Local energies for the three-state quantum Potts model on a star with five arms

The bonds ⟨ij⟩ are 1–2, 1–3, 1–4, 1–5, 1–6. Each site has one of three colours. A bond with equal colours has energy J, and each change of one site's colour has amplitude −h. Enclose the lowest eigenvalue E₀ for
  (a) J = 6; h = 1
  (b) J = −3; h = 2

Bounds are rounded outwards (lower ones down, upper ones up). Percentages come from the rounded numbers as printed.

(a) No off-diagonal element is positive, so by Perron–Frobenius some ground state is nonnegative and has every symmetry. Up to the site permutations (2 3 4 5 6) and (2 3), and renaming the colours, the amplitudes (with their weights) are ψ₁ on AAAAAA (3), ψ₂ on AAAAAB (30), ψ₃ on AAAABB (60), ψ₄ on AAAABC (60), ψ₅ on AAABBB (60), ψ₆ on AAABBC (180), ψ₇ on AABBBB (30), ψ₈ on AABBBC (120), ψ₉ on AABBCC (90), ψ₁₀ on ABBBBB (6), ψ₁₁ on ABBBBC (30), ψ₁₂ on ABBBCC (60). The weight w counts the configurations that share an amplitude. H is symmetric for the squared norm Σ wψ², and ⟨H⟩ = Σ wψ(Hψ)/Σ wψ². On the amplitudes, H acts as
  (Hψ)₁ = 30ψ₁ − 10ψ₂ − 2ψ₁₀
  (Hψ)₂ = −ψ₁ + 23ψ₂ − 4ψ₃ − 4ψ₄ − ψ₇ − ψ₁₁
  (Hψ)₃ = −2ψ₂ + 18ψ₃ − 2ψ₄ − 4ψ₅ − 3ψ₆ − ψ₁₂
  (Hψ)₄ = −2ψ₂ − 2ψ₃ + 18ψ₄ − 6ψ₆ − 2ψ₈
  (Hψ)₅ = −4ψ₃ + 12ψ₅ − 3ψ₆ − 2ψ₇ − 2ψ₈ − ψ₁₂
  (Hψ)₆ = −ψ₃ − 2ψ₄ − ψ₅ + 9ψ₆ − 2ψ₈ − 3ψ₉
  (Hψ)₇ = −ψ₂ − 4ψ₅ + 6ψ₇ − 4ψ₈ − ψ₁₀ − 2ψ₁₁
  (Hψ)₈ = −ψ₄ − ψ₅ − 3ψ₆ − ψ₇ + 5ψ₈ − 3ψ₉ − ψ₁₁ − ψ₁₂
  (Hψ)₉ = −6ψ₆ − 4ψ₈ + 6ψ₉ − 2ψ₁₂
  (Hψ)₁₀ = −ψ₁ − 5ψ₇ − ψ₁₀ − 5ψ₁₁
  (Hψ)₁₁ = −ψ₂ − 2ψ₇ − 4ψ₈ − ψ₁₀ − 4ψ₁₂
  (Hψ)₁₂ = −ψ₃ − ψ₅ − 2ψ₈ − 3ψ₉ − 2ψ₁₁ − 3ψ₁₂
The row sums are 18, 12, 6, 6, 0, 0, −6, −6, −6, −12, −12, −12, so E₀ ≥ −12 (Gershgorin).

For any positive ψ, the lowest level is a weighted average of the entry-by-entry ratios Hψ/ψ, as the overlap of ψ with that nonnegative ground state shows. So the least ratio is a lower bound (Barta), while ⟨H⟩ is an upper bound. ψ = (1, 1, 1, 1, 1, 1, 2, 2, 2, 5, 5, 5) gives Hψ = (10, 7, 2, 4, −8, −5, −16, −13, −12, −41, −38, −37), with ratios 10, 7, 2, 4, −8, −5, −8, −6.5, −6, −8.2, −7.6, −7.4. The least gives E₀ ≥ −41/5 = −8.2, and ⟨H⟩ = (30 + 210 + 120 + 240 − 480 − 900 − 960 − 3120 − 2160 − 1230 − 5700 − 11100)/(3 + 30 + 60 + 60 + 60 + 180 + 120 + 480 + 360 + 150 + 750 + 1500) = −8350/1251 ≤ −6.6746.

ψ = (2, 2, 2, 2, 4, 3, 8, 6, 6, 20, 17, 16) gives Hψ = (0, 3, −13, −2, −13, −13, −48, −44, −38, −147, −126, −118), with ratios of about 0, 1.5, −6.5, −1, −3.25, −4.33, −6, −7.33, −6.33, −7.35, −7.41, −7.375. The least gives E₀ ≥ −126/17 ≥ −7.4118, and ⟨H⟩ = (180 − 1560 − 240 − 3120 − 7020 − 11520 − 31680 − 20520 − 17640 − 64260 − 113280)/(12 + 120 + 240 + 240 + 960 + 1620 + 1920 + 4320 + 3240 + 2400 + 8670 + 15360) ≤ −6.9218.

Hence −7.4118 ≤ E₀ ≤ −6.9218, a gap of 7.1% of the trial energy's depth below the best unsymmetrized configuration (at 0). Numerically (uncertified) E₀ ≈ −7.0293, so the lower bound has 78% of the slack.

(b) Now
  (Hψ)₁ = −15ψ₁ − 20ψ₂ − 4ψ₁₀
  (Hψ)₂ = −2ψ₁ − 14ψ₂ − 8ψ₃ − 8ψ₄ − 2ψ₇ − 2ψ₁₁
  (Hψ)₃ = −4ψ₂ − 9ψ₃ − 4ψ₄ − 8ψ₅ − 6ψ₆ − 2ψ₁₂
  (Hψ)₄ = −4ψ₂ − 4ψ₃ − 9ψ₄ − 12ψ₆ − 4ψ₈
  (Hψ)₅ = −8ψ₃ − 6ψ₅ − 6ψ₆ − 4ψ₇ − 4ψ₈ − 2ψ₁₂
  (Hψ)₆ = −2ψ₃ − 4ψ₄ − 2ψ₅ − 12ψ₆ − 4ψ₈ − 6ψ₉
  (Hψ)₇ = −2ψ₂ − 8ψ₅ − 3ψ₇ − 8ψ₈ − 2ψ₁₀ − 4ψ₁₁
  (Hψ)₈ = −2ψ₄ − 2ψ₅ − 6ψ₆ − 2ψ₇ − 5ψ₈ − 6ψ₉ − 2ψ₁₁ − 2ψ₁₂
  (Hψ)₉ = −12ψ₆ − 8ψ₈ − 3ψ₉ − 4ψ₁₂
  (Hψ)₁₀ = −2ψ₁ − 10ψ₇ − 2ψ₁₀ − 10ψ₁₁
  (Hψ)₁₁ = −2ψ₂ − 4ψ₇ − 8ψ₈ − 2ψ₁₀ − 8ψ₁₂
  (Hψ)₁₂ = −2ψ₃ − 2ψ₅ − 4ψ₈ − 6ψ₉ − 4ψ₁₁ − 6ψ₁₂
The row sums are −39, −36, −33, −33, −30, −30, −27, −27, −27, −24, −24, −24, so E₀ ≥ −39.

ψ = (6, 5, 4, 4, 3, 3, 3, 3, 3, 2, 2, 2) gives Hψ = (−198, −156, −118, −120, −96, −96, −79, −79, −77, −66, −66, −64), with ratios of about −33, −31.2, −29.5, −30, −32, −32, −26.33, −26.33, −25.67, −33, −33, −32. The least gives E₀ ≥ −33, and ⟨H⟩ = (−3564 − 23400 − 28320 − 28800 − 17280 − 51840 − 7110 − 28440 − 20790 − 792 − 3960 − 7680)/(108 + 750 + 960 + 960 + 540 + 1620 + 270 + 1080 + 810 + 24 + 120 + 240) ≤ −29.6680.

ψ = (17, 12, 9, 9, 7, 7, 6, 6, 6, 6, 5, 5) gives Hψ = (−519, −368, −273, −273, −214, −212, −178, −172, −170, −156, −148, −142), with ratios of about −30.53, −30.67, −30.33, −30.33, −30.57, −30.29, −29.67, −28.67, −28.33, −26, −29.6, −28.4. The least gives E₀ ≥ −92/3 ≥ −30.6667, and ⟨H⟩ = (−26469 − 132480 − 147420 − 147420 − 89880 − 267120 − 32040 − 123840 − 91800 − 5616 − 22200 − 42600)/(867 + 4320 + 4860 + 4860 + 2940 + 8820 + 1080 + 4320 + 3240 + 216 + 750 + 1500) ≤ −29.8860.

Hence −30.6667 ≤ E₀ ≤ −29.8860, a gap of 5.2% of the trial energy's depth below the best unsymmetrized configuration (at −15). Numerically E₀ ≈ −29.9380, so the lower bound has 93% of the slack.